Two qubits with YY coupling, and two modes with anisotropic and longitudinal coupling

With Pauli matrices X, Y, Z and untruncated oscillators a and b, in units of a's quantum,
H = 0.5(Z₁ + Z₂) − 0.5Y₁Y₂ + a†a + 2b†b + [(0.6(X₁ + X₂) + 0.3i(Y₁ + Y₂))a† + h.c.] + 0.4(Z₁ + Z₂)(b + b†).
Bound the ground energy E from below, by sums of squares and by constraints on the ground state's moments.

Bounds are rounded outwards (lower ones down, upper ones up). Gaps and percentages come from the printed numbers, unless stated otherwise.

H is real and commutes with Z₁Z₂(−1)^(a†a) and the relabelling (2 → 1, 1 → 2). A Ritz state with up to 12 quanta gives E ≤ −2.16662, which is S ≈ 1.05 below the uncoupled level at −1.118. Dropping the squares A†A with A = 0.6(X₁ + X₂) + 0.3i(Y₁ + Y₂) + a and 2A†A with A = 0.2(Z₁ + Z₂) + b leaves −1.06 + 0.86(Z₁ + Z₂) − 0.72X₁X₂ − 0.68Y₁Y₂ − 0.16Z₁Z₂, so E ≥ −2.9405, a gap of 0.74 S.

Any other squares A†A may be dropped too, if what remains acts on the qubits alone. Letting A combine a, a†, b, b† and qubit operators of the same symmetry gives −2.3311, closing 79% of that gap. Further terms in A, the best pair first, with the runners-up in brackets:
X₁X₂a and X₁X₂a†: −2.3024, 82% closed (in their place, the pair with Z₁Z₂a would reach about −2.3126 and that with Y₁Y₂a −2.3226).
(X₁a + X₂a) and (X₁a† + X₂a†): −2.2803, 85% closed (in their place, the pair with (i(Y₁Z₂a + Z₁Y₂a)) would reach about −2.2992 and that with Y₁Y₂a −2.3024).
Y₁Y₂b and Y₁Y₂b†: −2.2721, 86% closed (in their place, the pair with X₁X₂b would reach about −2.2728 and that with Z₁Z₂b −2.2769).
(i(Y₁b + Y₂b)) and (i(Y₁b† + Y₂b†)): −2.2361, 91% closed (in their place, the pair with (X₁Z₂b + Z₁X₂b) would reach about −2.2361 and that with X₁X₂b −2.2678).

Pruned and rounded, such a certificate is H = R + Σ Qᵢⱼvᵢ†vⱼ, with Q positive semidefinite and given by its lower triangle:
v = (X₁ + X₂, i(Y₁ + Y₂), X₁Z₂ + Z₁X₂, i(Y₁Z₂ + Z₁Y₂), a, a†, X₁X₂a, X₁X₂a†),
Q = [0.393; −0.097, 0.1; 0.097, −0.026, 0.1; −0.079, 0.028, −0.028, 0.019; 0.2, 0.028, 0.007, −0.027, 0.323; 0.1, −0.122, −0.007, −0.027, 0, 0.177; 0.2, −0.007, −0.028, −0.027, 0.069, 0, 0.323; 0.1, 0.007, 0.122, −0.027, 0, −0.069, 0, 0.177].
v = (Z₁ + Z₂, b),
Q = [0.081; 0.4, 2].
Expanding reproduces H's terms with oscillators, here up to adjoints and relabelling:
X₁a: 0.2 + 0.1 + 0.2 + 0.1 = 0.6
iY₁a: −0.028 − 0.122 − 0.028 − 0.122 = −0.3
Z₁b: 0.4
a†a: 0.323 + 0.177 + 0.323 + 0.177 = 1
b†b: 2
X₁Z₂a: 0.007 − 0.007 + 0.007 − 0.007 = 0
iY₁Z₂a: 0.027 − 0.027 + 0.027 − 0.027 = 0
X₁X₂a†a: 2·0.069 − 2·0.069 = 0
What remains is R = −1.74 − 0.582(X₁X₂ + Z₁Z₂) − 0.584Y₁Y₂, whose lowest eigenvalue gives E ≥ −2.324. This short version closes 80% of the first gap.

Allowing every A that is linear in the oscillators is the same as minimizing ⟨H⟩ over moments of degree 2 with all ⟨A†A⟩ ≥ 0, and gives −2.1701. An eigenstate also has ⟨[H, O]⟩ = 0, which that optimum violates. Of the most violated cases, these four gain most, with shares from unrounded bounds:
[H, X₁a] = −0.6 + 0.3Z₁ − 0.6X₁X₂ − 0.3iX₁Y₂ − X₁a + iY₁a + iZ₁Y₂a − 0.6(Z₁a² − Z₁a†a) + 0.8i(Y₁ab + Y₁b†a) has the mean 0.019. Imposed alone, it closes 5.8% of what is left.
[H, iY₁a] = 0.3 − 0.6Z₁ − 0.6iY₁X₂ + 0.3Y₁Y₂ + X₁a − iY₁a − 1.2(Z₁a² + Z₁a†a) + 0.8(X₁ab + X₁b†a) has the mean 0.012. Imposed alone, it closes under 1% of what is left.
[H, Z₁b] = −0.4 − 0.4Z₁Z₂ − 2Z₁b − iX₁Y₂b + 0.6(X₁ab − X₁a†b) − 1.2i(Y₁ab + Y₁a†b) has the mean 0.0066. Imposed alone, it closes under 1% of what is left.
[H, iY₁Z₂a] = 0.3Z₂ − 0.3iY₁X₂ + 0.6(Y₁Y₂ − Z₁Z₂) + X₂a + X₁Z₂a − iY₁Z₂a + 0.6i(Y₁X₂a² − Y₁X₂a†a) + 1.2(Y₁Y₂a² + Y₁Y₂a†a − Z₁Z₂a² − Z₁Z₂a†a) + 0.8(X₁Z₂ab + X₁Z₂b†a) has the mean 0.017. Imposed alone, it closes under 1% of what is left.
A ground state has ⟨O†[H, O]⟩ ≥ 0 as well, since O cannot lower its energy. The cases that limit the fourth moments are
O = a²: ⟨1.2(X₁a†²a + X₂a†²a) + 0.6i(Y₁a†²a + Y₂a†²a) + 2a†²a²⟩ ≤ 0.
O = ab: ⟨0.4(Z₁a†b†a + Z₂a†b†a) + 0.6(X₁a†b†b + X₂a†b†b) + 0.3i(Y₁a†b†b + Y₂a†b†b) + 3a†b†ab⟩ ≤ 0.
O = b²: ⟨0.8(Z₁b†²b + Z₂b†²b) + 4b†²b²⟩ ≤ 0.

In the table O runs over the products whose commutator fits the degree, and ⟨Oᵢ†[H, Oⱼ]⟩ is a positive matrix. A row keeps the bound from a subset of its constraints if that came out higher.
constraints | moments | lower bound | gap/S | time
degree 2: squares | 44 | −2.1701 | 0.0033 | 10 ms
and [H, O] | 44 | −2.1687 | 0.0020 | 10 ms
and O†[H, O] | 44 | −2.1687 | 0.0020 | 40 ms
degree 4: squares alone | 189 | −2.1701 | 0.0033 | 0.1 s
and O†[H, O] for O = a², ab, b² | 189 | −2.16704 | 4.0e-4 | 0.1 s
and [H, O] | 189 | −2.16681 | 1.8e-4 | 0.1 s
and O†[H, O] | 189 | −2.16681* | 1.8e-4 | 0.4 s
*Proved, but the solver was too inaccurate to tell whether these constraints give more.
Squares of degree 4 alone gain nothing, as their quartic terms cannot cancel. The solver's residuals are bounded with the ground state's ‖aᵏψ‖ ≤ 1.8ᵏ and ‖bᵏψ‖ ≤ 0.4ᵏ, which follow from taking those powers for O. Maximizing ⟨H⟩ under the last row's constraints gives E ≤ −2.16618 with no trial state.

With ⟨H⟩ held below the Ritz bound, the sixth row encloses these moments of the equal mixture of ground states:
moment | first row's optimum (uncertified) | proved
⟨Z₁⟩ | −0.616 | [−0.6218, −0.6210]
⟨Y₁Y₂⟩ | 0.298 | [0.298, 0.300]
⟨X₁a⟩ | −0.578 | [−0.567, −0.564]
⟨iY₁a⟩ | 0.301 | [0.3026, 0.3035]
⟨Z₁b⟩ | −0.210 | [−0.2110, −0.2106]
⟨a²⟩ | 0.512 | [0.495, 0.499]
⟨a†a⟩ | 0.535 | [0.516, 0.520]
⟨b†b⟩ | 0.072 | [0.0723, 0.0726]